Eleven impenetrable particles of unequal masses

Point particles of masses 1, 4, 1, 2, 1, 1, 4, 6, 2, 1 and 4 keep that order in a hard box of length 1. H = −Σ(1/mᵢ)∂ᵢ², and ψ vanishes at every contact, so this is a billiard in an 11-simplex. Bound its ground energy E, in units of π².

Bounds are rounded outwards (lower ones down, upper ones up). Percentages come from the printed bounds.

Equal masses m are free fermions with E = 506/m, and adding mass lowers E, so 253/3 ≤ E ≤ 506.

Let s₀, …, s₁₁ be the gaps. Their product φ is positive, and its local energy Hφ/φ, whose minimum is a lower bound (Barta), is 2/(s₀s₁) + 1/(2s₁s₂) + 2/(s₂s₃) + 1/(s₃s₄) + 2/(s₄s₅) + 2/(s₅s₆) + 1/(2s₆s₇) + 1/(3s₇s₈) + 1/(s₈s₉) + 2/(s₉s₁₀) + 1/(2s₁₀s₁₁). Apply AM–GM with the weights (8, 2, 7, 3, 6, 6, 3, 3, 4, 6, 4)/52. The resulting monomial is least at s = (8, 10, 9, 10, 9, 12, 9, 6, 7, 10, 10, 4)/104, so π²E ≥ 8×52³/(4⁴·6²⁷·7¹⁴·8²²·9²⁷·10⁴⁰·12¹⁵·16⁴·18³)^(1/52), or E ≥ 180.2.

Dropping the kinetic energy of every (k + 1)-th particle turns it into a wall that may stand anywhere. A block between walls costs e/length², and by Hölder the blocks together cost at least (Σ∛e)³. Unequal blocks are triangles and tetrahedra, certified by finite elements. Their e and all cube roots are rounded down.

k | frozen particles | blocks' masses and e | cost
1 | 1, 3, 5, 7, 9, 11 | (4) 1/4; (2) 1/2; (1) 1; (6) 1/6; (1) 1 | (0.629 + 0.793 + 1 + 0.550 + 1)³ ≥ 62.66
1 | 2, 4, 6, 8, 10 | (1) 1; (1) 1; (1) 1; (4) 1/4; (2) 1/2; (4) 1/4 | (1 + 1 + 1 + 0.629 + 0.793 + 0.629)³ ≥ 128.8
2 | 1, 4, 7, 10 | (4, 1) 2.812; (1, 1) 5; (6, 2) 1.555; (4) 1/4 | (1.411 + 1.709 + 1.158 + 0.629)³ ≥ 118.1
2 | 2, 5, 8, 11 | (1) 1; (1, 2) 3.643; (1, 4) 2.812; (2, 1) 3.643 | (1 + 1.538 + 1.411 + 1.538)³ ≥ 165.1
2 | 3, 6, 9 | (1, 4) 2.812; (2, 1) 3.643; (4, 6) 1.031; (1, 4) 2.812 | (1.411 + 1.538 + 1.010 + 1.411)³ ≥ 154.8
3 | 1, 5, 9 | (4, 1, 2) 7.369; (1, 4, 6) 5.678; (1, 4) 2.812 | (1.945 + 1.784 + 1.411)³ ≥ 135.7
3 | 2, 6, 10 | (1) 1; (1, 2, 1) 11.72; (4, 6, 2) 4.173; (4) 1/4 | (1 + 2.271 + 1.609 + 0.629)³ ≥ 167.1
3 | 3, 7, 11 | (1, 4) 2.812; (2, 1, 1) 11.25; (6, 2, 1) 6.832 | (1.411 + 2.240 + 1.897)³ ≥ 170.7
3 | 4, 8 | (1, 4, 1) 10.34; (1, 1, 4) 9.474; (2, 1, 4) 7.369 | (2.178 + 2.115 + 1.945)³ ≥ 242.7

Each particle moves in k of its k + 1 rows, so E ≥ 62.66 + 128.8 ≥ 191.4, E ≥ (118.1 + 165.1 + 154.8)/2 ≥ 219.0 and E ≥ (135.7 + 167.1 + 170.7 + 242.7)/3 ≥ 238.7. From above, try Πsᵃ, with a power a for each gap.

gap | adjacent Σ1/m | a | Σ(1/m)/(2a − 1) | mean s
s₀ | 1 | 3/2 | 1/2 | 4/46 = 0.087
s₁ | 1 + 1/4 = 5/4 | 3/2 | 5/8 | 4/46 = 0.087
s₂ | 1/4 + 1 = 5/4 | 3/2 | 5/8 | 4/46 = 0.087
s₃ | 1 + 1/2 = 3/2 | 3/2 | 3/4 | 4/46 = 0.087
s₄ | 1/2 + 1 = 3/2 | 3/2 | 3/4 | 4/46 = 0.087
s₅ | 1 + 1 = 2 | 7/4 | 4/5 | 4.5/46 = 0.098
s₆ | 1 + 1/4 = 5/4 | 3/2 | 5/8 | 4/46 = 0.087
s₇ | 1/4 + 1/6 = 5/12 | 1 | 5/12 | 3/46 = 0.065
s₈ | 1/6 + 1/2 = 2/3 | 5/4 | 4/9 | 3.5/46 = 0.076
s₉ | 1/2 + 1 = 3/2 | 3/2 | 3/4 | 4/46 = 0.087
s₁₀ | 1 + 1/4 = 5/4 | 3/2 | 5/8 | 4/46 = 0.087
s₁₁ | 1/4 | 1 | 1/4 | 3/46 = 0.065

With Σ(2a + 1) = 46 and the fourth column's sum, Dirichlet's integral gives π²E ≤ 45×44×(1289/180)/4. A polynomial factor improves on it:

degree | terms | E ≤ | excess over 242.7 | time
0 | 1 | 359.2 | 48% | 8 ms
1 | 12 | 353.0 | 45% | 9 ms
2 | 78 | 326.1 | 34% | 20 ms
3 | 364 | 317.5 | 31% | 0.3 s

So 242.7 ≤ E ≤ 317.5, where the lower bound is the cost of freezing particles 4 and 8, since each row is a bound by itself. The last trial state has the mean gaps (0.081, 0.086, 0.088, 0.093, 0.094, 0.103, 0.088, 0.063, 0.072, 0.091, 0.087, 0.054).